Glauber dynamics of the Ising antiferromagnet in a field on the dice lattice

Every site of the dice lattice (each hub site has 6 neighbours; each rim site has 3 neighbours) has a spin + or −. A configuration's weight has a factor 3/5 per bond with equal spins and 2 per +. At rate 1 each site is redrawn given the rest. Bound the generator's least nonzero decay rate Δ, for all large periodic systems whose sides are multiples of 6 cells.

All bounds and ranges are rounded outwards (lower limits down, upper ones up). The percentage width comes from the printed bounds.

Dobrushin's bound. A one-site difference between two coupled copies heals at rate 1. It spreads to a neighbour no faster than its influence, the total variation by which it changes that neighbour's law. So Δ ≥ 1 − Σ influence. Throughout, outside neighbours are treated as independent, even if shared or adjacent, which only adds cases. A site's law, as one neighbour (the partner) changes, with one row for each value of its odds:
other neighbours | odds +:− without the partner | P(+) if the partner is +, − | influence (decimals rounded up)
hub site:
+++++ | 486:3125 | 1458/17083, 162/787 | 0.1205
++++− | 54:125 | 162/787, 18/43 | 0.2128
+++−− | 6:5 | 18/43, 2/3 | 32/129
++−−− | 10:3 | 2/3, 50/59 | 32/177
+−−−− | 250:27 | 50/59, 1250/1331 | 0.0917
−−−−− | 6250:243 | 1250/1331, 31250/31979 | 0.0381
rim site:
++ | 18:25 | 54/179, 6/11 | 480/1969
+− | 2:1 | 6/11, 10/13 | 32/143
−− | 50:9 | 10/13, 250/277 | 480/3601
With the largest influences rounded up, weighting hub and rim sites 7:5 multiplies each term by the neighbour's weight over the site's, and 1 − max((30/7)·0.2438, (21/5)·32/129) is about −0.045, so it fails.

Pairs. Minus the generator is a sum H of projectors hₓ = 1 − (conditional average over site x), which commute unless adjacent, so H² ≥ H + Σ{h,h′} over bonds. Also {h,h′} ≥ −c(th + h′/t) for any t > 0, with c the two sites' maximal correlation given the rest. The largest distinct values:
their odds without each other | joint weights | c²
54:125, 18:25 | [[972,2250], [3750,3125]] | 0.0519
54:125, 2:1 | [[324,270], [1250,375]] | 216000²/(594·1625·1574·645) = 0.0476
6:5, 18:25 | [[108,250], [150,125]] | 24000²/(358·275·258·375) = 0.0605
6:5, 2:1 | [[36,30], [50,15]] | 960²/(66·65·86·45) = 0.0555
10:3, 18:25 | [[108,250], [54,45]] | 8640²/(358·99·162·295) = 0.0441
10:3, 2:1 | [[60,50], [30,9]] | 960²/(110·39·90·59) = 0.0405
So c ≤ 0.246. Then weighting hub and rim sites 7:5 multiplies each term by the neighbour's weight over the site's, and 1 − max((30/7)·0.246, (21/5)·0.246) is about −0.054, so it fails.

The coefficient of h may depend on the other sites, which h leaves alone. An exact check shows {h,h′} + ah + a′h′ ≥ 0 with these a, listed by the site's odds without its partner, for partner +, −:
hub site: 486:3125 → 0.154, 0.052; 54:125 → 0.175, 0.14; 6:5 → 0.161, 0.201; 10:3 → 0.108, 0.206; 250:27 → 0.051, 0.182; 6250:243 → 0.015, 0.154
rim site: 18:25 → 0.308, 0.355; 2:1 → 0.284, 0.372; 50:9 → 0.181, 0.308
Over its bonds, a site's a add up, for example, to 0.052 + 5·0.175 = 0.927 amid +++++− (hub); 2·0.14 + 4·0.161 = 0.924 amid ++++−− (hub); 3·0.201 + 3·0.108 = 0.927 amid +++−−− (hub); 4·0.206 + 2·0.051 = 0.926 amid ++−−−− (hub); 3·0.308 = 0.924 amid +++ (rim); 0.355 + 2·0.284 = 0.923 amid ++− (rim); 2·0.372 + 0.181 = 0.925 amid +−− (rim). The largest possible sum is 0.927, so Δ ≥ 0.073.

Clusters. A semidefinite program shares the products in H² among the bonds and the connected sets of k sites, so that each set's Σb{h,h′} + Σah is ≥ 0 for every boundary. Then Δ ≥ 1 − Σa, summed over the sets that contain a site.
k | shapes | boundary cases | Δ ≥ (each a constant) | Δ ≥ (each a depends on the neighbours) | unknowns in the latter | seconds
2 | 1 | 18 | fails (≈ −0.043) | 0.0775 | 18 | 0.02
3 | 2 | 90 | fails (≈ −0.010) | 0.100 | 61 | 0.1
4 | 4 | 339 | 0.0360 | 0.117 | 136 | 3
Without the positive products of non-neighbours, k = 4 gives 0.103.

Upper bound. Δ ≤ ⟨H²⟩/⟨H⟩ for any test function. Take Σεₓuₓ, with u = 1, −1 on +, − and ε alternating in sign, of size 3:2 on hub and rim sites. With dₓ = hₓuₓ, the ratio is 1 + 2Σ_bonds Re(ε*ε′)⟨dd′⟩/Σ_sites |ε|²⟨d²⟩. Each average lies between its extremes over all boundary conditions of a surrounding patch:
patch | ⟨d²⟩ hub | ⟨d²⟩ rim | ⟨dd′⟩ | Δ ≤
9 sites (0.02 s) | 0.555 to 0.758 | 0.514 to 0.896 | 0.088 to 0.183 | 0.548
14 sites (0.04 s) | 0.588 to 0.728 | 0.555 to 0.866 | 0.098 to 0.173 | 0.477
20 sites (1 s) | 0.627 to 0.711 | 0.599 to 0.839 | 0.109 to 0.158 | 0.402
Per cell, the last is 1 + (−72·0.109)/(9·0.711 + 8·0.839). So 0.117 ≤ Δ ≤ 0.402, a width of 71% of the upper bound.